An electron and two charges in a hard ellipse

Let r₁ and r₂ be the distances from z = −0.25 and z = 0.25 on the axis. An electron is kept to r₁ + r₂ < 1.5, with ψ = 0 on the boundary and H = −½∇² − 1/r₁ − 1/r₂, in effective atomic units. Enclose E, the lowest level that is even in y, in the continuum (y, z) plane.

Bounds are rounded outwards (lower ones down, upper ones up), as are the least and greatest ratios before they are added. Gaps come from the printed numbers.

Removing the wall and merging the charges gives E ≥ −8.

With ξ, η = (r₁ ± r₂)/0.5 and ψ = f(ξ)g(η), 2r₁r₂(H − ε)ψ/ψ = α(ξ) + β(η), where
  αf = (1 − ξ²)f″ − ξf′ − (0.125εξ² + ξ)f,
  βg = (η² − 1)g″ + ηg′ + 0.125εη²g.
For positive f and g that vanish at the wall, min α + min β ≥ 0 proves E ≥ ε, and max α + max β ≤ 0 proves E ≤ ε, since (H − ε)ψ/ψ then has one sign (Barta). Put ξ = 1 + 2t in f and η = 1 − 2t in g, with derivatives in t from now on. When a quotient's numerator and denominator are expanded in t^j(1 − t)^(n − j), it is a weighted mean of the ratios of their coefficients.

At ε = −3.4:
  αf = −(t + t²)f″ − (0.5 + t)f′ − (0.575 + 0.3t − 1.7t²)f, and a finite α needs f″(1) = −(3/4)f′(1),
  f = (1 − t)(40 − 25t + 11t² − 2t³) = 40 − 65t + 36t² − 13t³ + 2t⁴,
  α = (9.5 − 8.125t + 12.175t² − 12.65t³ + 19.3t⁴ − 3.4t⁵)/(40 − 25t + 11t² − 2t³),
  with ratios 9.5/40 ≈ 0.23750, 39.375/175 ≈ 0.22500, 74.675/311 ≈ 0.24011, 70.125/281 ≈ 0.24956, 45.525/129 ≈ 0.35291, 16.8/24 ≈ 0.70000.
  βg = −(t − t²)g″ − (0.5 − t)g′ − (0.425 − 1.7t + 1.7t²)g,
  g = 19 − 8t + 9t² − 2t³ + t⁴,
  β = (−4.075 + 0.7t + 1.275t² − 2.25t³ − 3.125t⁴ + 5.1t⁵ − 1.7t⁶)/(19 − 8t + 9t² − 2t³ + t⁴),
  with ratios −4.075/19 ≈ −0.21447, −23.75/106 ≈ −0.22406, −56.35/254 ≈ −0.22185, −71.65/334 ≈ −0.21452, −56.35/254 ≈ −0.22185, −23.75/106 ≈ −0.22406, −4.075/19 ≈ −0.21447.
Since 0.2250 − 0.2241 > 0, E ≥ −3.4.

At ε = −3:
  αf = −(t + t²)f″ − (0.5 + t)f′ − (0.625 + ½t − 1.5t²)f,
  f = (1 − t)(66 − 39t + 15t² − 2t³) = 66 − 105t + 54t² − 17t³ + 2t⁴,
  α = (11.25 − 13.125t + 16.125t² − 32.75t³ + 23.5t⁴ − 3t⁵)/(66 − 39t + 15t² − 2t³),
  with ratios 11.25/66 ≈ 0.1705, 43.125/291 ≈ 0.1482, 76.125/519 ≈ 0.1467, 49.375/469 ≈ 0.1053, (81/8)/215 ≈ 0.0471, 2/40 ≈ 0.0500.
  βg = −(t − t²)g″ − (0.5 − t)g′ − (0.375 − 1.5t + 1.5t²)g,
  g = 5 − 2t + 2t²,
  β = (−0.875 + 0.25t − 3.25t² + 6t³ − 3t⁴)/(5 − 2t + 2t²),
  with ratios −0.875/5 ≈ −0.1750, −3.25/18 ≈ −0.1806, −7.75/26 ≈ −0.2981, −3.25/18 ≈ −0.1806, −0.875/5 ≈ −0.1750.
Since 0.171 − 0.175 < 0, E ≤ −3.

Polynomials fitted to flatten α and β do better, and are checked exactly. Numerical solutions guide the fits and each ε. The ranges are taken at ε ≈ E, and gaps are relative to the free level's binding 2 for charge 1. Degree 3 gave no enclosure.
degree | range of α | range of β | lower | upper | relative gap | seconds
2 | 3.0 | 0.010 | −7 | 20 | 14 | 0.2
4 | 0.013 | 6.5e-5 | −3.31 | −3.18 | 0.065 | 0.1
6 | 0.0011 | 1.8e-7 | −3.2473 | −3.2387 | 0.0043 | 0.09
8 | 3.8e-5 | 2.9e-10 | −3.24320 | −3.24289 | 1.6e-4 | 0.1
11 | 2.0e-7 | 2.9e-13 | −3.2430444 | −3.2430427 | 8.5e-7 | 0.2
α and β approach the separation constants 0.2078 and −0.2078 (uncertified).

Scaling the wall and both foci together:
focus's z | lower | upper
0.175 | −0.9743 | −0.9742
0.225 | −2.8457 | −2.8456
0.25 | −3.2431 | −3.2430
0.35 | −3.6579 | −3.6578